The fourth electron miniband of an InAs/InP superlattice with seven layers in 31.2 nm

At zero in-plane momentum, an electron's envelope u(z) has H = −(d/dz) p (d/dz) + V, with p = (38.1/m) meV nm² for a relative mass m. These model layers repeat without end:

layer | material | d (nm) | V (meV) | m
1 | InP | 2.5 | 600 | 0.08
2 | InAs | 7 | 0 | 0.023
3 | InP | 2.5 | 600 | 0.08
4 | InAs | 8 | 0 | 0.023
5 | InP | 2 | 600 | 0.08
6 | InAs | 8 | 0 | 0.023
7 | InAs0.5P0.5 | 1.2 | 300 | 0.05

Enclose miniband 4 for all Bloch vectors, in meV.

All bounds are rounded outwards (lower ones down, upper ones up). Widths, gaps and percentages come from the printed bounds.

A free (Neumann) cut lets u jump, so it can only lower the levels. A hard (Dirichlet) one forces u = 0, and can only raise them. Neither leaves any dependence on the Bloch vector. Cutting all seven interfaces leaves boxes with levels V + p(jπ/d)², from j = 0 if free and j = 1 if hard. Here p ≈ 476.3, 1656.5, 476.3, 1656.5, 476.3, 1656.5, 762.0 and pπ²/d² ≈ 752.1, 333.7, 752.1, 255.5, 1175, 255.5, 5223. Rounded outwards, the free levels start 0, 0, 0, 255, 255 and the hard ones 256, 256, 334, 1022, 1022.

Cutting through the middles of layers 1, 3 and 5 leaves three wells.

between layers | lowest free levels ≥ | lowest hard levels ≤
1 and 3 | 92.0, 429.3 | 113.6, 531.3
3 and 5 | 76.1, 356.7 | 99.0, 448.6
5 and 1 | 75.3, 339.5, 717.8 | 90.9, 403.3, 945.0

Sorted, these put miniband 4 in [339.5, 403.3] and miniband 5 above 356.7, which doesn't separate them.

Each level is certified by a count. A layer's solution with end values u and w gives ⟨H − E⟩ = a(u² + w²) − 2buw, where q = √(|E − V|/p), a = pq cot qd and b = pq/sin qd (hyperbolic if E < V). Adding these forms gives an exact Schur complement, a cyclic matrix in which neighbouring interfaces couple by −b (the last by +b if u is antiperiodic). So the levels below E number Σ ⌊qd/π⌋, over layers with E > V, plus that matrix's negative pivots (Wittrick–Williams).

By Floquet theory the bottom of miniband 4 is the fourth antiperiodic level. At E = 353.5, with p and q unrounded in the later columns:

layer | E − V | q | qd | a | b
1 | −246.5 | 0.7194 | 1.799 | 361.936 | 116.629
2 | 353.5 | 0.4620 | 3.234 | 8288.278 | −8323.529
3 | −246.5 | 0.7194 | 1.799 | 361.936 | 116.629
4 | 353.5 | 0.4620 | 3.696 | 1236.946 | −1454.516
5 | −246.5 | 0.7194 | 1.439 | 383.483 | 172.231
6 | 353.5 | 0.4620 | 3.696 | 1236.946 | −1454.516
7 | 53.5 | 0.2650 | 0.318 | 613.454 | 645.828

From the interface before layer 1, the diagonal is 975.390, 8650.214, 8650.214, 1598.882, 1620.429, 1620.429, 1850.400 and the corner entry 645.828. These rounded entries have pivots 975, 8636, 628, 1577, 279, 1514, 0.18, of the same signs as the exact ones, so the count is 3 + 0 = 3 and the bottom is above 353.5.

The top of miniband 4 is the fourth periodic level. At E = 357.1:

layer | E − V | q | qd | a | b
1 | −242.9 | 0.7142 | 1.785 | 359.811 | 117.399
2 | 357.1 | 0.4643 | 3.250 | 7061.476 | −7103.238
3 | −242.9 | 0.7142 | 1.785 | 359.811 | 117.399
4 | 357.1 | 0.4643 | 3.714 | 1192.602 | −1419.100
5 | −242.9 | 0.7142 | 1.428 | 381.590 | 173.001
6 | 357.1 | 0.4643 | 3.714 | 1192.602 | −1419.100
7 | 57.1 | 0.2737 | 0.328 | 611.994 | 646.565

From the interface before layer 1, the diagonal is 971.805, 7421.287, 7421.287, 1552.413, 1574.192, 1574.192, 1804.596 and the corner entry −646.565. These rounded entries have pivots 972, 7407, 609, 1530, 258, 1458, −0.16, of the same signs as the exact ones, so the count is 3 + 1 = 4 and the top is below 357.1.

Bisecting on the same count gives the levels for each choice of cut:

cut at | bottom ≥ | top ≤ | excess over the last row's width | time
every interface | 255 | 1022 | 2.1×10⁴% | –
every barrier | 339.5 | 403.3 | 1682% | 0.6 s
middle of layer 1 only | 349.6 | 361.5 | 232% | 87 ms on average
middle of layer 2 only | 105 | 404 | 8252% | –
middle of layer 3 only | 350.76 | 359.28 | 138% | –
middle of layer 4 only | 105 | 389 | 7833% | –
middle of layer 5 only | 346.4 | 391.0 | 1146% | –
middle of layer 6 only | 104 | 364 | 7163% | –
middle of layer 7 only | 325.7 | 388.7 | 1660% | –
no cut | 353.51 | 357.09 | – | 0.1 s

The free cut in layer 5 loses about 7.1 at the bottom. Adding γu² just after it and subtracting γu² just before it changes nothing in the uncut crystal, but makes the bound 350.77 at γ = 56, 353.51 at γ = 110 and 334.83 at γ = 220 meV nm. These γ are chosen from the uncut crystal's edge state, as about half, once and twice its p(du/dz)/u ≈ 112 there.

With no cut, the bottom is also at most 353.52 and the top at least 357.08, so the width lies in [3.56, 3.58]. Miniband 3 ends in [104.75, 104.76], so the gap below lies in [248.75, 248.77]. Miniband 5 starts in [404.45, 404.46], so the gap above lies in [47.36, 47.38].